Landau levels with both Rashba and Dresselhaus coupling

An electron in the continuum plane has H = ½π² + 0.4(σ_xπ_y − σ_yπ_x) + 0.1(σ_xπ_x − σ_yπ_y) − 0.1σ_z, with π = p + ½(−y, x) for a field B = 1, Pauli matrices σ and ħ = m = e = 1. With n the Landau index, the parity (−1)ⁿσ_z is conserved. Enclose E, the second Landau level of parity −1.

Bounds, including intermediate ones, are rounded outwards (lower ones down, upper ones up). Relative gaps and percentages come from the printed numbers.

The state (n, σ_z) has energy (n + ½) − 0.1σ_z. The Rashba term joins (n, ↑) to (n + 1, ↓), with the squared element 2·1·0.4²(n + 1) = 0.32(n + 1). The Dresselhaus term joins (n, ↓) to (n + 1, ↑), with 0.02(n + 1). The sector is a chain with energies aᵢ and bonds bᵢ from i to i + 1:
i | n, spin | aᵢ | bᵢ²
0 | 0, ↓ | 0.6 | 0.02
1 | 1, ↑ | 1.4 | 0.64
2 | 2, ↓ | 2.6 | 0.06
3 | 3, ↑ | 3.4 | 1.28
4 | 4, ↓ | 4.6 | 0.1
5 | 5, ↑ | 5.4 | 1.92
6 | 6, ↓ | 6.6 | 0.14
7 | 7, ↑ | 7.4 | 2.56

Cutting the chain gives upper bounds. For lower bounds, Cauchy–Schwarz trades each bond b of the tail for shifts −w and −b²/w of its two sites. If the tail then stays above ε, there are at most as many levels below ε as negative pivots dᵢ = aᵢ − ε − bᵢ²/dᵢ₊₁.

Keep 3 sites, with w alternating between 0.031 and 0.37 from b₂ on. Site 3 becomes 3.4 − 0.37 − 0.06/0.031 ≥ 1.0945, and site 4 becomes 4.6 − 0.031 − 1.28/0.37 ≥ 1.1095. Every two sites these rise by 0.71 and 0.27. At ε = 1.0304:
  d₂ = 1.5696 − 0.031 ≈ 1.5386
  d₁ = 0.3696 − 0.64/1.5386 ≈ −0.0463626
  d₀ = −0.4304 + 0.02/0.0463626 ≈ 0.00098
With one negative pivot, E ≥ 1.0304. The plain cut at ε = 1.0365 has
  d₂ = 1.5635
  d₁ = 0.3635 − 0.64/1.5635 ≈ −0.045838
  d₀ = −0.4365 + 0.02/0.045838 ≈ −0.00018
With two negative pivots, E ≤ 1.0365.

Keep 6 sites, with w alternating between 0.35 and 0.024 from b₅ on. Site 6 becomes 6.6 − 0.024 − 1.92/0.35 ≥ 1.09028571, and site 7 becomes 7.4 − 0.35 − 0.14/0.024 ≥ 1.21666666. Every two sites these rise by 0.17 and 0.33. At ε = 1.03069681:
  d₅ = 4.36930319 − 0.35 ≈ 4.01930319
  d₄ = 3.56930319 − 0.1/4.01930319 ≈ 3.5444232555
  d₃ = 2.36930319 − 1.28/3.5444232555 ≈ 2.0081725045
  d₂ = 1.56930319 − 0.06/2.0081725045 ≈ 1.53942527868
  d₁ = 0.36930319 − 0.64/1.53942527868 ≈ −0.04643637779
  d₀ = −0.43069681 + 0.02/0.04643637779 ≈ 0.0000000047
With one negative pivot, E ≥ 1.03069681. The plain cut at ε = 1.03069741 has
  d₅ = 4.36930259
  d₄ = 3.56930259 − 0.1/4.3693 ≈ 3.5464156
  d₃ = 2.36930259 − 1.28/3.5464156 ≈ 2.0083748
  d₂ = 1.56930259 − 0.06/2.0083748 ≈ 1.539427688
  d₁ = 0.36930259 − 0.64/1.539427688 ≈ −0.0464363271
  d₀ = −0.43069741 + 0.02/0.0464363271 ≈ −0.00000013
With two negative pivots, E ≤ 1.03069741.

In exact arithmetic, with gaps relative to the cyclotron energy 1:
sites | first w | lower | upper | relative gap | seconds
2 | 0.42 | 1.02 | 1.43 | 0.41 | 0.04
3 | 0.031 | 1.0304 | 1.0365 | 0.0061 | 0.04
4 | 0.37 | 1.03067 | 1.03159 | 9.2e-4 | 0.04
5 | 0.025 | 1.0306967 | 1.0307042 | 7.5e-6 | 0.03
6 | 0.35 | 1.03069681 | 1.03069741 | 6.0e-7 | 0.04
8 | 0.34 | 1.03069681734 | 1.03069681749 | 1.5e-10 | 0.04

The eigenstate's weights on sites 0 to 5 are about 0.0780, 0.7234, 0.1953, 0.0029, 3.0e-4 and 1.8e-6 (uncertified). They give ⟨σ_z⟩ ≈ 0.453. Second-order perturbation theory from site 1 gives 1.4 + 0.02/0.8 − 0.64/1.2 ≈ 0.892, which is below the best lower bound by 14% of 1.

The first three levels of each parity:
parity | level | lower | upper
+1 | 1 | 0.17254 | 0.17255
+1 | 2 | 1.67136 | 1.67137
+1 | 3 | 1.99385 | 1.99386
−1 | 1 | 0.56159 | 0.56160
−1 | 2 | 1.03069 | 1.03070
−1 | 3 | 2.62063 | 2.62064
The ground level has parity +1, and the first gap lies between 0.38904 and 0.38906, against 0.2 without spin–orbit coupling.